Boundary terms in a cluster bound for the Hubbard model with exchange on the chain at n = 1

Spin-½ electrons move on an infinite one-dimensional lattice. The bonds are j–(j+1). Each site has two bonds.

  H = Σ_bonds [−t T_ij + J S_i·S_j] + Σ_sites (U/2) q_i²,

with T_ij = Σ_σ (c†_iσ c_jσ + h.c.), q_i = n_i − 1 and S_i the spin at i. Here t = 1, J = 0.5 and U = 12. There is n = 1 electron per site, and e is the ground-state energy per site.

Take 6 consecutive sites, numbered 1 to 6. Which equalities between the means of equivalent operators raise its lower bound on e most, starting from equal weights?

Bounds are rounded outwards (lower ones down, upper ones up). Gaps and percentages come from the printed numbers.

Averaging a ground state over the lattice's symmetries keeps its energy and gives equivalent terms equal means. So if a cluster operator h has the same total coefficient, for each type of term, as one cell of H, then e = ⟨h⟩, which is at least the lowest level λ of h over all sectors of particle number and Sᶻ. Particle–hole symmetry makes a chemical potential unnecessary. A cluster's means refer to the lowest state of h, or to a mixture if there are several. The cluster has the bonds 12 23 34 45 56. Equal weights give
  h = −0.2(T_12 + T_23 + T_34 + T_45 + T_56) + (q_1² + q_2² + q_3² + q_4² + q_5² + q_6²) + 0.1(S_1·S_2 + S_2·S_3 + S_3·S_4 + S_4·S_5 + S_5·S_6),
and e ≥ −0.5240. The largest sector has 400 states. Some of the means that should agree are (uncertified)
  q_1² 0.031, q_2² 0.046, q_3² 0.045;
  T_12 0.658, T_23 0.363, T_34 0.614;
  S_1·S_2 −0.640, S_2·S_3 −0.251, S_3·S_4 −0.578.

Upper bounds come from trial states. Uncorrelated sites, filled at random so as to minimize just the on-site terms, have energy 0. A Hartree–Fock state in a doubled cell (local spins up to 0.49, hardly any net spin) gives e ≤ −0.2887. Matrix-product states of bond dimension 16, 40 and 100 give e ≤ −0.4361, −0.4363 and −0.4364. A gap is the distance from a lower bound to −0.4364, relative to the energy 0.4364 gained over the uncorrelated sites.

If operators F and G are equivalent in the lattice, a multiple of F − G may be added to h, and the best one forces ⟨F⟩ = ⟨G⟩. Below, operators are averaged over the permutations generated by (1 6)(2 5)(3 4). We write Y_ij = Σ_σ (c†_iσ c_jσ + h.c.)(n_i,−σ − n_j,−σ)² and S_ij = ½ c†_i σ c_j + h.c. (σ being the Pauli matrices). For the five types of operator whose means disagree most, among simple ones on up to three orbitals, imposing just the most violated relation gives
  S_2·S_3 − S_1·S_2, with mean 0.389: e ≥ −0.5012;
  Y_12 − Y_23, with mean 0.306: e ≥ −0.5124;
  T_12 − T_23, with mean 0.295: e ≥ −0.5129;
  S_2·S_5 − S_1·S_4, with mean 0.153: e ≥ −0.5155;
  S_1·S_24 − S_2·S_35, with mean 0.053: e ≥ −0.5217.
Each step below makes such trials and keeps the best, reoptimizing all coefficients.
step | F | G | ⟨F⟩, ⟨G⟩ before | both after | lower bound | its rise as a share of the starting gap
1 | S_2·S_3 | S_1·S_2 | −0.251, −0.640 | −0.465 | −0.5012 | 26%
2 | S_1·S_3 | S_2·S_4 | 0.221, 0.170 | 0.189 | −0.4949 | 7.2%
3 | q_2² | q_1² | 0.046, 0.024 | 0.036 | −0.4660 | 33%
4 | Y_12 | Y_23 | 0.519, 0.344 | 0.415 | −0.4586 | 8.4%
5 | S_3·S_24 | S_2·S_13 | −0.033, −0.071 | −0.042 | −0.4576 | 1.1%
6 | T_34 | T_12 | 0.500, 0.422 | 0.436 | −0.4564 | 1.4%
7 | T_25 | T_14 | −0.028, −0.052 | −0.037 | −0.4563 | 0.1%
8 | S_3·S_26 | S_2·S_15 | 0.033, 0.028 | 0.031 | −0.4563 | 0%

At step 3 the largest mismatch, 0.025 between Y_12 and Y_23, would have gained 0.0001, against 0.0289 for the one kept. Steps 2, 4, 5, 7 and 8 bring in operators that h did not contain. Rounded to three decimals, the final certificate adds to h
  0.051(S_2·S_3 − S_1·S_2) + 0.22(S_1·S_3 − S_2·S_4) + 1.999(q_2² − q_1²) + 0.099(Y_12 − Y_23) + 0.06(S_3·S_24 − S_2·S_13) + 0.029(T_34 − T_12) + 0.008(T_25 − T_14) + 0.008(S_3·S_26 − S_2·S_15).
With 0, 1, 2, … electrons the lowest levels are about 6.00, 3.94, 1.88, 0.63, −0.452, −0.447, −0.456, −0.447, −0.452, 0.63, 1.88, 3.94, 6.00. The proved minimum gives e ≥ −0.4563.

Optimizing the weights of H's terms imposes 6 relations and gives −0.4562. Whole families, with P_ij = c†_i↑ c†_i↓ c_j↓ c_j↑ + h.c., X_ij = Σ_σ (c†_iσ c_jσ + h.c.)(n_i,−σ − ½) and R_kij = c†_k↑ c†_k↓ (c_i↓ c_j↑ + c_j↓ c_i↑) + h.c., add to that:
family | more relations | lower bound | share of that gap closed
+ q_k² S_i·S_j | 14 | −0.4561 | 0.5%
+ Y_ij | 3 | −0.4561 | 0.5%
+ q_k² T_ij | 9 | −0.4561 | 0.5%
+ P_ij | 4 | −0.4561 | 0.5%
+ q_i² q_j² | 4 | −0.4561 | 0.5%
+ S_k·S_ij | 5 | −0.4561 | 0.5%
+ q_i q_j | 4 | −0.4561 | 0.5%
+ the families on up to two orbitals together | 22 | −0.4560 | 1.0%
+ the families on up to three orbitals together | 60 | −0.4560 | 1.0%
The single families' largest mismatches at the optimized weights are q_1² S_2·S_5 −0.005 against q_2² S_3·S_6 −0.006; Y_12 0.428 against Y_34 0.424; q_2² T_34 0.015 against q_3² T_12 0.014; P_12 0.017 against P_34 0.016; q_1² q_2² 0.0171 against q_3² q_4² 0.0168; S_3·S_26 0.030 against S_2·S_15 0.026; q_3 q_4 −0.016 against q_1 q_2 −0.017.
The families S_i·S_j, R_kij, q_k T_ij, X_ij and T_ij, with 17 relations in all, gain next to nothing alone and have no row. The last row took 0.3 s from a warm start, and the eight chosen relations reach 99.6% of its gain over their starting point.

The gap 0.0196 of the best bound splits among the terms of H by the difference of their uncertified means:
term | coefficient per site | mean in the bound | in the best trial state | part of the gap
q_i² | 6 | 0.03384 | 0.03252 | −0.0079
T_ij | −1 | 0.43579 | 0.41972 | 0.0161
S_i·S_j | 0.5 | −0.44642 | −0.42364 | 0.0114

Result: −0.4560 ≤ e ≤ −0.4364, a gap of 4.5%. The lower bound comes from adding the families on up to two orbitals together, by a separate certificate that is not shown. The best mean-field energy found, −0.2887, is too high by 0.1477 to 0.1673.